Grand potential of free fermions on the triakis triangular lattice with two types of bond at T = 1

The infinite triakis triangular lattice has sites A, B and C in each cell (r₁,r₂). With a bare letter meaning cell 0, the bonds of type 1 are the translates of A–B, A–B(−1,0), A–B(0,−1), B–B(1,0), B–B(0,1), B–C, B–C(−1,0) and B–C(0,−1); those of type 2 are the translates of B–B(1,−1). Spinless fermions hop with the one-particle matrix h, whose elements are −1 on type 1 and −2 on type 2, with site energies 1 on A, C and −1 on B measured from the chemical potential. With Boltzmann's constant 1, bound W = 1/6 − T ln 2 − Ω, where Ω is the grand potential per site.

Bounds are rounded outwards (lower ones down, upper ones up), and the gaps between them come from the printed numbers.

Over h's eigenvalues ε, Ω = ⟨ε⟩/2 − T⟨ln 2cosh(ε/2T)⟩. So W is the mean of g(x) = ln cosh((1/2)√x) over the spectrum of x = h². As a sum of T ln(1 + x/ν²) over Matsubara frequencies ν, g has derivatives of alternating sign. The absolute entries of h map the site weights (1, 3, 1) to (10, 33, 10), at most 11 times as much, so x ≤ 121.

Summing the squares in a row of hᵏ gives the diagonal of h²ᵏ.
At A and C, h²: 4×1² = 4; h⁴: 4² + 4×3² + 7×2² + 13×1² = 93; h⁶: 33² + 2×32² + 2×17² + 16² + 2×14² + 2×12² + 2×10² + 2×8² + 2×7² + 3×6² + 10×5² + 7×4² + 9×3² + 7×2² + 12×1² = 5668.
At B, h²: 2×2² + 11×1² = 19; h⁴: 19² + 6×8² + 6×4² + 8×3² + 10×2² + 12×1² = 965.

For k = 0, 1, …, the moments mₖ = ⟨xᵏ⟩ begin 1, 9, 1151/3, 27589, 6953455/3, 624300647/3, 58288385267/3. The means of (121 − x)xᵏ begin 112, 2116/3, 56504/3, 3061352/3, 217067408/3, 5750664340.

A Gauss, Radau or Lobatto rule replaces the spectrum by a few weighted nodes with the same moments up to order K, fixing none, one or both ends of x's range as nodes. The others are the roots of a polynomial that is orthogonal under the weight which vanishes at those ends. The rule integrates a Hermite interpolant of g, whose remainder has one sign, so rules with a node at 0 give lower bounds and the others upper bounds.
K = 1: Lobatto gives (112/121) g(0) + (9/121) g(121), so W ≥ 0.357.
   Gauss gives g(9), so W ≤ 0.856.
K = 2: Radau gives (908/1151) g(0) + (243/1151) g(1151/27), so W ≥ 0.543.
   Radau gives 0.9764 g(529/84) + (227/9635) g(121) ≈ 0.625 + 0.113, so W ≤ 0.738.
K = 3: Lobatto gives 0.7073 g(0) + 0.2801 g(26.70) + 0.01256 g(121) ≈ 0 + 0.531 + 0.060, so W ≥ 0.591.
   Gauss, from the roots of 681x² − 54306x + 227477, gives 0.93560 g(4.4355) + 0.064403 g(75.309) ≈ 0.444 + 0.235, so W ≤ 0.679.
K = 4: Radau, from the roots of 227477x² − 23119617x + 288262604, gives 0.5809 g(0) + 0.3791 g(14.55) + 0.040008 g(87.083) ≈ 0 + 0.4685 + 0.1589, so W ≥ 0.627.
   Radau, from the roots of 906743x² − 56815738x + 205319926, gives 0.9135 g(3.850) + 0.08019 g(58.81) + 0.006337 g(121) ≈ 0.3832 + 0.2519 + 0.0305, so W ≤ 0.666.

Gaps are relative to the last row's midpoint, W ≈ 0.645, and some odd K are skipped.
K | W ≥ | W ≤ | gap/W
5 | 0.635 | 0.655 | 3.1%
6 | 0.6415 | 0.6507 | 1.4%
7 | 0.6430 | 0.6475 | 0.70%
8 | 0.6442 | 0.6466 | 0.37%
10 | 0.64503 | 0.64562 | 0.091%
12 | 0.64527 | 0.64543 | 0.025%
14 | 0.645334 | 0.645374 | 0.0062%
16 | 0.645349 | 0.645361 | 0.0019%
18 | 0.6453543 | 0.6453572 | 0.00045%
20 | 0.64535554 | 0.64535633 | 0.00012%
These rules and 20 exact moments took 0.3 s. The high-temperature series begins with about 1.125 − 1.998 + 9.580 − 61.08 ≈ −52.37, with growing terms. At K = 8, knowing only x ≤ 242 gives W ≤ 0.6471, and having no ceiling W ≤ 0.6475, which multiply the gap by 1.2 and 1.4.

Now reverse the hopping's sign on the B–B(1,−1) bonds.
At A and C, h²: 4×1² = 4; h⁴: 4² + 7×2² + 17×1² = 61; h⁶: 2×20² + 17² + 2×5² + 7×4² + 13×3² + 14×2² + 20×1² = 1444.
At B, h²: 2×2² + 11×1² = 19; h⁴: 19² + 6×4² + 10×2² + 20×1² = 517; h⁶: 2×62² + 4×34² + 4×20² + 19² + 2×17² + 4×12² + 4×8² + 4×6² + 4×5² + 12×4² + 16×3² + 12×2² + 16×1² = 16327.
The moments become 1, 9, 213, 6405, 216997, 8006349, …, first differing at m₂. With the same K for both models, it takes K = 4 to prove that this lowers Ω, by W ≥ 0.694 against the old bound, W ≤ 0.666.